Bose–Hubbard model on the pyrochlore lattice at fixed chemical potential: moment bootstrap

Each site of the infinite pyrochlore lattice (corner-sharing tetrahedra) holds any number of bosons, n = b†b. A site has 6 neighbours.
H = −Σ_⟨ij⟩ (b_i†b_j + h.c.) + 8 Σ n_i(n_i − 1) − 15 Σ n_i.
Bound e, the lowest energy per site over all particle numbers.

Bounds and proved ranges are rounded outwards (lower ends down, upper ends up). Gaps come from the rounded bounds.

For a first lower bound, dropping (b_i − b_j)†(b_i − b_j) ≥ 0 from every bond leaves 8n(n − 1) − 21n on each site. For n = 0, 1, 2, … this convex function starts 0, −21, −26, −15, 12, so e ≥ −26.

Trial states give the upper bounds −19.84 from a mean-field product with ⟨n⟩ = 1.66 and |⟨b⟩| = 1.12; −19.93 from a product of clusters of 4 sites.

The bootstrap works with the moments of a large periodic lattice's ground state, which stays a ground state when averaged over the space group, complex conjugation and the global phase. Let 1 be a neighbour of site 0, and average over the choices. Then
e = −15⟨n⟩ + 8⟨b†²b²⟩ − 6⟨b₀†b₁⟩.
Minimizing this under constraints that the ground state obeys gives a lower bound. For any operators O, the matrix ⟨O†O′⟩ is positive (positivity), and ⟨[H, O]⟩ = 0 (stationarity). As no O can lower the energy, the matrix G(O, O′) = ½⟨O†[H, O′] + O′†[H, O]⟩ is positive too (stability). For example,
G(b, b) = 15⟨n⟩ − 16⟨b†²b²⟩ + 6⟨b₀†b₁⟩
G(b†, b†) = −15 + 17⟨n⟩ + 16⟨b†²b²⟩ − 6⟨b₀†b₁⟩
G(n, n) = 6⟨b₀†b₁⟩
G(b², b²) = 14⟨b†²b²⟩ − 32⟨b†³b³⟩ + 12⟨b₀†²b₀b₁⟩
G(b†b², b†b²) = −⟨b†²b²⟩ − 33⟨b†³b³⟩ − 16⟨b†⁴b⁴⟩ + 12⟨b₀†²b₀b₁⟩ + 6⟨b₀†³b₀²b₁⟩
G(b†², b†²) = −28 + 136⟨n⟩ + 178⟨b†²b²⟩ + 32⟨b†³b³⟩ − 24⟨b₀†b₁⟩ − 12⟨b₀†²b₀b₁⟩
G(b, b†b²) = −⟨b†²b²⟩ − 16⟨b†³b³⟩ + 6⟨b₀†²b₀b₁⟩

The first rung is positivity for the operators 1, b₀², b₀³, and b, b† and n on site 0 and its 6 neighbours. Later rungs add stationarity and stability, which grow with the moments in use, and these groups of operators with their adjoints (not counting any that the first rung has):
hops (12 operators): b_i†b_j, n_j on bonds at site 0
far (36 operators): b within two steps
cubics (62 operators): b_i, n_i b_i, n_i b_j, b_i†b_j² on the hops' bonds
pairs (25 operators): b_i², b_i b_j there
quartics (37 operators): b_i†²b_i², b_i†²b_i b_j, n_i n_j there
integers: ⟨O†(n₀ − m)(n₀ − m − 1)O′⟩ is positive, for m = 0…3 and O of degree 2 or less
Each dual certificate is checked in interval arithmetic. Its residual is controlled by a priori bounds ⟨b†ᵏbᵏ⟩ ≤ 2.4, 3.1, 2.9, 1.9, … for k = 1, 2, …, which follow from G(bᵏ, bᵏ) ≥ 0.

Each row keeps the earlier constraints. Where there was a choice, the first column shows the gap that each candidate would leave, and the best was taken. Gaps to −19.93 are relative to the size of the best trial state's hopping energy, which is 7.57.
gap if added | added | moments | largest matrix | e ≥ | gap | seconds (other candidates excluded)
– | first rung | 9 | 8 | −26.29 | 84% | 0.03
– | stationarity and stability | 16 | 8 | −26.29 | 84% | 0.03
hops 16%, far 84%, cubics 22%, pairs 84%, quartics 49%, integers 80% | hops | 68 | 20 | −21.16 | 16% | 0.07
far 16%, cubics 12%, pairs 13%, quartics 9.0%, integers 16% | quartics | 179 | 57 | −20.61 | 9.0% | 0.3
far 9.0%, cubics 8.2%, pairs 9.0%, integers 8.5% | cubics | 452 | 57 | −20.55 | 8.2% | 1
far 6.3%, pairs 8.2%, integers 7.7% | far | 706 | 57 | −20.41 | 6.3% | 3
pairs 6.3%, integers 6.1% | integers | 706 | 57 | −20.39 | 6.1% | 3
– | pairs | 706 | 57 | −20.38 | 5.9% | 4
The last rung has 68 stationarity equations. Its gap is 14% without stability, 12%* without quartics, 8.9% without hops, 8.5% without cubics, 7.7% without far, 6.3% without integers, 6.1% without stationarity and 6.1% without pairs. An asterisk means that the solver stalled short of the optimum, and the entry is the best that was certified with those constraints or some of them.

Some optimal moments of the first and last rungs follow. They are uncertified, and quantities at an optimum use their unrounded values. Extremizing a moment on the last rung, with the energy held below the best trial state's, proves a range for it. A dash marks a first-rung moment that isn't in e, or a range that wasn't calculated.
moment | first rung | last rung | proved range
⟨n⟩ | 1.81 | 1.68 | 1.55 to 1.79
⟨b†²b²⟩ | 1.47 | 1.57 | 1.27 to 1.84
⟨b₀†b₁⟩ | 1.81 | 1.28 | 1.10 to 1.38
⟨n₀n₁⟩ | – | 2.764 | –
⟨b†³b³⟩ | – | 0.563 | –
At the last optimum, G(b, b†b²)² ≤ G(b, b) G(b†b², b†b²) reads 0.589² ≤ 7.82 × 3.00. The density is strictly between 1 and 2, which excludes a Mott insulator of integer filling. In all, −20.38 ≤ e ≤ −19.93. Fitted to the last rung's moments, the operator A ≈ b₀ + 1.63n₀b₀ − 0.47 Σ_j b_j + 0.1n₀ Σ_j b_j − 0.16 Σ_j n_j b_j has ⟨A†A⟩ = 0.0020 before rounding, against 1.7 for its first term alone, so its square is a nearly tight constraint.

With stationarity, stability, hops, quartics and cubics added, at other chemical potentials:
coefficient of Σ n | e ≥ | trial state's e | ⟨n⟩
−7 | −9.22 | −8.75 | 0.97 to 1.30
−11 | −14.35 | −13.81 | 1.22 to 1.57
−19 | −27.76 | −27.12 | 1.76 to 2.08
−23 | −36.00 | −35.33 | 2.02 to 2.33